Sturmian bounds for H₇⁶⁺ as a piece of the body-centred cubic lattice

Nuclei 1–7, each of charge 1, are fixed at (0,0,1), (0,0,3), (0,2,1), (1,1,0), (1,1,2), (2,0,1) and (2,2,3), in units of 2.5/√3. An electron in ℝ³, at distances r₁, …, r₇ from them, has H = −½Δ − 1/r₁ − … − 1/r₇ in atomic units. We enclose its ground energy E.

Bounds are rounded outwards (lower ones down, upper ones up), and the ratios Mv/v up for E's lower bound and down for its upper one. Gaps and percentages of −E come from the printed bounds.

The point group Cs makes the sites within {3,6} equivalent. The table gives the distances Rᵢⱼ, the potential of the other charges Zⱼ, and ⟨H⟩ (rounded up) in each nucleus's own 1s orbital. Distances, overlaps and matrices are shown rounded, but used unrounded.
site | to 1 | to 2 | to 3 | to 4 | to 5 | to 6 | to 7 | Σ Zⱼ/Rᵢⱼ | 1s energy
1 | 0 | 2.89 | 2.89 | 2.5 | 2.5 | 2.89 | 5 | 2.04 | −2.50
2 | 2.89 | 0 | 4.08 | 4.79 | 2.5 | 4.08 | 4.08 | 1.69 | −2.17
3 | 2.89 | 4.08 | 0 | 2.5 | 2.5 | 4.08 | 4.08 | 1.88 | −2.35
4 | 2.5 | 4.79 | 2.5 | 0 | 2.89 | 2.5 | 4.79 | 1.96 | −2.43
5 | 2.5 | 2.5 | 2.5 | 2.89 | 0 | 2.5 | 2.5 | 2.35 | −2.79
7 | 5 | 4.08 | 4.08 | 4.79 | 2.5 | 4.08 | 0 | 1.54 | −2.03
Site 5 gives E ≤ −2.79, and merging all 7 units of charge gives E ≥ −24.5.

In the inner product of −½Δ + k²/2, k/rᵢ = Σₙ Pᵢₙ/n, where Pᵢₙ projects on the n² Sturmians of shell n about site i (hydrogen orbitals, all with exponent k). So H ≥ −k²/2 exactly when K = Σ ZᵢPᵢₙ/n is at most k (Birman–Schwinger). Past shell N, replacing 1/n by 1/(N+1) raises K and gives a lower bound on E, while replacing it by 0 gives an upper bound. As Σₙ Pᵢₙ = 1, either leaves a finite matrix.

For N = 1, K ≤ 3.5 + ½Σ ZᵢPᵢ₁, and that sum's nonzero eigenvalues are those of Mᵢⱼ = S(Rᵢⱼ)Zⱼ, with the overlap S(R) = (1+kR)e^(−kR). For a positive v, the top one lies between the least and greatest (Mv)ᵢ/vᵢ (Collatz–Wielandt). At k = 4.1, S(2.5) = 0.00040 and the rest are under 0.0005. With v = 1 the greatest ratio is 1.003. So K ≤ 3.5 + 1.003/2 ≤ 4.1, and E ≥ −8.405.
For the upper bound, K ≥ Σ ZᵢPᵢ₁. At k = 1.43, S(2.5) = 0.128, S(2.89) = 0.083, S(4.08) = 0.020, S(4.79) = 0.0083 and S(5) = 0.0064. Here are M, with its columns summed over equivalent sites, and a v:
M | 1 | 2 | 3,6 | 4 | 5 | 7 | v | Mv/v
1 | 1 | 0.083 | 0.165 | 0.128 | 0.128 | 0.006 | 5 | 1.466
2 | 0.083 | 1 | 0.040 | 0.008 | 0.128 | 0.020 | 3 | 1.474
3 | 0.083 | 0.020 | 1.020 | 0.128 | 0.128 | 0.020 | 4 | 1.500
4 | 0.128 | 0.008 | 0.256 | 1 | 0.083 | 0.008 | 5 | 1.440
5 | 0.128 | 0.128 | 0.256 | 0.083 | 1 | 0.128 | 6 | 1.453
7 | 0.006 | 0.020 | 0.040 | 0.008 | 0.128 | 1 | 2 | 1.530
So K reaches 1.440 ≥ 1.43, and E ≤ −1.02245.

More shells, with k tuned, give these bounds in interval arithmetic. Only functions invariant under Cs are needed, as the ground state is positive.
N | functions | tail 7/(N+1) | lower | upper | gap/(−E) | time
1 | 6 | 7/2 | −8.01 | −1.05 | 237% | 0.1 s
2 | 25 | 7/3 | −4.54 | −1.59 | 100% | 0.1 s
3 | 64 | 7/4 | −3.35 | −2.15 | 41% | 80 ms
4 | 130 | 7/5 | −3.06 | −2.57 | 17% | 0.1 s
6 | 371 | 1 | −2.964 | −2.901 | 2.1% | 0.2 s
8 | 804 | 7/9 | −2.952 | −2.929 | 0.78% | 1.4 s
11 | 1936 | 7/12 | −2.9463 | −2.9380 | 0.28% | 7.9 s
From N = 6 to 11 the gap falls like N^−3.3. The upper bound passes site 5's −2.79 by N = 6. An uncertified Ritz calculation in 337 Gaussians gives −2.9432.

A cut only misprices the weight beyond it. Here, uncertified, are the N = 11 trial state's weights ⟨Pᵢₙ⟩ in percent, the Gaussians' ⟨1/rᵢ⟩ = −∂E/∂Zᵢ, and the same derivative of the N = 2 lower bound.
site | n=1 | 2 | 3 | 4 | 5 | 6 | 7 | n>7 | ⟨1/rᵢ⟩ | at N=2
1 | 9.7 | 19.8 | 30.9 | 26.8 | 8.7 | 1.4 | 1.0 | 1.7 | 0.558 | 1.33
2 | 1.2 | 5.0 | 16.8 | 32.0 | 29.1 | 10.7 | 1.9 | 3.3 | 0.363 | 1.07
3 | 4.3 | 12.0 | 26.8 | 33.6 | 17.7 | 2.6 | 0.7 | 2.3 | 0.456 | 1.23
4 | 5.9 | 14.2 | 26.8 | 29.8 | 15.5 | 3.9 | 1.5 | 2.4 | 0.481 | 1.35
5 | 33.1 | 32.3 | 21.4 | 9.8 | 1.8 | 0.4 | 0.5 | 0.7 | 0.852 | 1.58
7 | 0.4 | 2.0 | 9.1 | 23.3 | 31.3 | 21.2 | 7.7 | 5.0 | 0.308 | 1.03
So ⟨−½Δ⟩ ≈ −2.943 + 0.558 + 0.363 + 2×0.456 + 0.481 + 0.852 + 0.308 ≈ 0.53. Cutting only some sites from 8 shells to 2 drops the lower bound from −2.952 to −3.190 for {3,6} (8.1% of −E), −3.155 for {7} (6.9%), −3.114 for {2} (5.5%), −3.066 for {4} (3.9%), −3.032 for {1} (2.7%) and −2.982 for {5} (1.0%).

Changing the charge of {1}, at N = 8:
charge | E
0.25 | [−2.594, −2.573]
0.5 | [−2.704, −2.683]
0.75 | [−2.822, −2.801]
1 | [−2.952, −2.929]
1.25 | [−3.113, −3.079]
1.5 | [−3.354, −3.272]
E is concave in it, with slope −⟨1/r₁⟩. So the chords from 1 to 0.5 and 1.25 prove 0.45 ≤ ⟨1/r₁⟩ ≤ 0.736.